Lower bounds from smaller clusters, for a negative biexciton with hole masses 3 and 1.5 and electron mass 1

Five point charges move in continuous three-dimensional space, with H = Σ pᵢ²/2mᵢ + Σᵢ<ⱼ qᵢqⱼ/rᵢⱼ and ħ = 1. Particles 1 to 5 have charges +1, +1, −1, −1, −1 and masses 3, 1.5, 1, 1, 1. E is the bottom of the spectrum, at zero total momentum. No exclusion principle is imposed, as if identical particles were bosons or all had different internal states. Labels such as 13 name groups of particles. Bound E by splitting H.

Bounds are rounded outwards (lower ones down, upper ones up). Gaps, and percentages of them, come from the printed numbers.

If H is split into pieces, E is at least the sum of their ground energies. An attraction −g/r with kinetic energy νk²/2, where the momentum k is conjugate to the separation, has the ground energy −g²/(2ν). An isolated pair has ν = 1/mᵢ + 1/mⱼ:
attracting pairs | g | ν | energy alone
13, 14, 15 | 1 | 4/3 | −0.375
23, 24, 25 | 1 | 5/3 | −0.3

Drop the repulsions (12, 34, 35, 45) and divide each particle's kinetic energy equally among its attractions. Rounded down, the pairs get ν₁₃ = ν₁₄ = ν₁₅ = 11/18; ν₂₃ = ν₂₄ = ν₂₅ = 13/18, so E ≥ −½[3 × 1/(11/18) + 3 × 1/(13/18)] ≥ −4.5315. Better, particle 1 gives 1/3 to 13, 1/3 to 14 and 1/3 to 15; 2 gives 1/3 to 23, 1/3 to 24 and 1/3 to 25; 3 gives 0.56 to 13 and 0.44 to 23; 4 gives 0.56 to 14 and 0.44 to 24; 5 gives 0.56 to 15 and 0.44 to 25. Then ν₁₃ = ν₁₄ = ν₁₅ = 0.6711; ν₂₃ = ν₂₄ = ν₂₅ = 0.6622, and E ≥ −½[3 × 1/0.6711 + 3 × 1/0.6622] ≥ −4.5004.

At zero total momentum p₁ can be eliminated, and any combination Σcₙpₙ with cⱼ − cᵢ = 1 (and c₁ = 0) is conjugate to the separation of i and j. A semidefinite program picks
k₁₃ = 0.358p₂ + p₃ + 0.218p₄ + 0.218p₅, ν₁₃ = 0.924
k₁₄ = 0.358p₂ + 0.218p₃ + p₄ + 0.218p₅, ν₁₄ = 0.924
k₁₅ = 0.358p₂ + 0.218p₃ + 0.218p₄ + p₅, ν₁₅ = 0.924
k₂₃ = −0.461p₂ + 0.539p₃ − 0.117p₄ − 0.117p₅, ν₂₃ = 1.009
k₂₄ = −0.461p₂ − 0.117p₃ + 0.539p₄ − 0.117p₅, ν₂₄ = 1.009
k₂₅ = −0.461p₂ − 0.117p₃ − 0.117p₄ + 0.539p₅, ν₂₅ = 1.009
To three decimals, Σνk² is 0.999p₂² + 1.333p₃² + 1.333p₄² + 1.333p₅² + 0.666p₂·p₃ + 0.666p₂·p₄ + 0.666p₂·p₅ + 0.667p₃·p₄ + 0.667p₃·p₅ + 0.667p₄·p₅, and twice the kinetic energy is p₂² + 1.333p₃² + 1.333p₄² + 1.333p₅² + 0.667p₂·p₃ + 0.667p₂·p₄ + 0.667p₂·p₅ + 0.667p₃·p₄ + 0.667p₃·p₅ + 0.667p₄·p₅. Unrounded, the latter minus the former is positive semidefinite. So E ≥ −½[3 × 1/0.924 + 3 × 1/1.009] ≥ −3.1100.

A triple can also keep part of a repulsion. Each takes a positive part of the kinetic form, which fixes its three ν (rounded here, with their shares of the isolated values; the rest of each is spent in triples that lack that pair). Its energy is at least inf (hφ)/φ for its Hamiltonian h and any φ > 0 (Barta). Here log φ is a polynomial of 255 terms in compactified distances, and Bernstein expansions verify the infimum. With optimized shares:
134 (and likewise 135, 145): potential −0.37/r₁₃ − 0.37/r₁₄ + 0.5/r₃₄, with ν₁₃ = 0.4043 (30%), ν₁₄ = 0.4043 (30%), ν₃₄ < 0.0001. Its pair 13 alone would have −0.1693, and the triple is above −0.16952.
234 (and likewise 235, 245): potential −0.36/r₂₃ − 0.36/r₂₄ + 0.5/r₃₄, with ν₂₃ = 0.4662 (28%), ν₂₄ = 0.4662 (28%), ν₃₄ < 0.0001. Its pair 23 alone would have −0.1390, and the triple is above −0.13920.
123 (and likewise 124, 125): potential −0.26/r₁₃ − 0.28/r₂₃ + (1/3)/r₁₂, with ν₁₃ = 0.3628 (27%), ν₂₃ = 0.4207 (25%), ν₁₂ = 0.0021 (0.21%). Its pair 13 alone would have −0.09316, and the triple is above −0.09370.
So E ≥ −3 × 0.16952 − 3 × 0.13920 − 3 × 0.09370 ≥ −1.2073.

From above, 300 correlated Gaussians give E ≤ −0.7553, in ball arithmetic. Relative to that energy:
pieces | E ≥ | gap | seconds
pairs, equal shares | −4.5315 | 500% | –
pairs, tuned shares | −4.5004 | 496% | –
pairs, mixed momenta | −3.1100 | 312% | 0.02
triples | −1.2073 | 60% | 76
Thus −1.2073 ≤ E ≤ −0.7553, from the row for triples. Triples close 81% of the gap that pairs leave.

The rest is uncertified. The triples' own trial energies add up to −1.2045, so up to about 0.62% of their gap comes from bounding them, and the rest from the splitting. With the repulsions dropped, the best triples would give about −2.99. In the Gaussian state the repulsion is 0.332 (12) and 0.786 (34, 35, 45), or 47% of the pairs' gap of 2.3547. Each triple's mean in that state exceeds its bound. The last column is the loss, relative to |E|, of the best splitting without that triple and its copies.
triple | mean | excess, over all copies | loss without it
134 (×3) | −0.11218 | 0.17202 | 59%
234 (×3) | −0.07891 | 0.18087 | 54%
123 (×3) | −0.06071 | 0.09897 | 34%

The relaxations' optimal ⟨1/r⟩, beside the Gaussian state's:
pairs | coupling | pairs' optimum | triples' optimum | Gaussians
12 | +1 | dropped | 0.12 | 0.332
13, 14, 15 | −1 | 1.08 | 0.46 | 0.467
23, 24, 25 | −1 | 0.991 | 0.39 | 0.409
34, 35, 45 | +1 | dropped | under 0.002 | 0.262